Quantum Max Cut on a graph with 8 vertices and 13 edges

On 8 qubits, hᵢⱼ = (1 − SWAPᵢⱼ)/2 projects on a singlet. Bound the top eigenvalue λ of Σ hᵢⱼ over the 13 edges 1–2, 1–3, 1–5, 2–3, 2–4, 3–4, 4–5, 4–7, 5–6, 5–8, 6–7, 6–8, 7–8.

Bounds are rounded outwards (lower ones down, upper ones up). Percentages come from the printed bounds, and the share of λ that the matching achieves is rounded down.

Any state's score bounds λ from below. A maximum cut, {1,4,6,8} | {2,3,5,7}, misses 2–3, 6–8, and scores 11/2 as a product state. Singlets on the matching 1–3, 2–4, 5–8, 6–7 leave 1/4 on the other edges, and score 4 + 9/4 = 6.25.

From above, a star of d edges has Σh ≤ (d+1)/2, so the positive parts of 2⟨h⟩ − 1 form a fractional matching. Its dual, yᵢ + yⱼ ≥ 1 with y = 1/2 on every vertex, gives λ ≤ (13 + 4)/2 = 8.5.

Squares of Hermitian operators are nonnegative, and expand by h² = h and {hᵢⱼ, hᵢₖ} = (hᵢⱼ + hᵢₖ − hⱼₖ)/2. Images are under the 8 symmetries generated by (2 3), (6 8) and (1 7)(2 6)(3 8)(4 5).
  (9 − 5(h₁₂ + h₁₃) − 3h₁₅)² = 81 − 45(h₁₂ + h₁₃) − 30h₁₅ − 12.5h₂₃ − 7.5(h₂₅ + h₃₅), weight 2, 2 images
  (6 − 2h₁₅ − h₄₅ − 3(h₅₆ + h₅₈))² = 36 − 13h₁₅ − 7h₄₅ − 18(h₅₆ + h₅₈) − h₁₄ − 3(h₁₆ + h₁₈) − 1.5(h₄₆ + h₄₈) − 4.5h₆₈, weight 6, 2 images
  (8 − 3h₁₅ − 2h₄₅ − 4(h₅₆ + h₅₈))² = 64 − 24h₁₅ − 17h₄₅ − 30(h₅₆ + h₅₈) − 3h₁₄ − 6(h₁₆ + h₁₈) − 4(h₄₆ + h₄₈) − 8h₆₈, weight 5, 2 images
  (3 − 2(h₁₂ + h₁₃ + h₂₃))² = 9 − 6(h₁₂ + h₁₃ + h₂₃), weight 28, 2 images
The weighted sum is ≥ 0, with constant 2×2×81 + 2×6×36 + 2×5×64 + 2×28×9 = 1900. Dropping non-edges, each coefficient of −h should reach 258:
  1–2, 1–3, 6–7, 7–8: 2×45 + 28×6 = 258
  1–5, 4–7: 2×30 + 6×13 + 5×24 = 258
  2–3, 6–8: 2×12.5 + 6×4.5 + 5×8 + 28×6 = 260
  2–4, 3–4, 5–6, 5–8: 6×18 + 5×30 = 258
  4–5: 2×6×7 + 2×5×17 = 254, short by 4
Since h ≤ 1, λ ≤ (1900 + 4)/258 < 7.3799.

Diagonalization certifies 7.17969 ≤ λ ≤ 7.17970. Measured from the lower end, the stars are 18% off and these squares 2.8%. At level k of a hierarchy, a semidefinite program finds the best sum of squares of degree-k polynomials in Paulis or swaps:
  Pauli level 1 (10 moments): λ ≤ 10.0001, 39% off
  swap level 1 (59 moments): λ ≤ 7.1895, 0.14% off
  Pauli level 2 (59 moments): λ ≤ 7.1822, 0.035% off
  swap level 1 plus products of two edges (116 moments, 0.1 s): λ ≤ 7.17970, <0.001% off

Uncertified ⟨h⟩ at swap level 1 (in brackets, the top eigenstate), for one edge of each symmetry class: 0.71 (0.72) on 1–2, 0.53 (0.51) on 1–5, 0.01 (0.00) on 2–3, 0.69 (0.69) on 2–4, 0.50 (0.53) on 4–5.

Total spin 4 scores 0. For each lower total spin S, the top eigenvalue, and its bound from swap level 1 with ⟨hS²⟩ = S(S+1)⟨h⟩ imposed:
  S = 3, irrep [7,1], dimension 8 − 1 = 7: x/2 ≈ 3.125, where x³ − 10x² + 26x − 16 = 0; bound 3.125
  S = 2, irrep [6,2], dimension 28 − 8 = 20: 5.258; bound 5.329
  S = 1, irrep [5,3], dimension 56 − 28 = 28: 6.618; bound 6.714
  S = 0, irrep [4,4], dimension 70 − 56 = 14: 7.180; bound 7.187
Only S = 0 has a bound reaching λ.

By the printed squares alone, the matching achieves 6.25/7.3799 ≥ 84.6% of λ.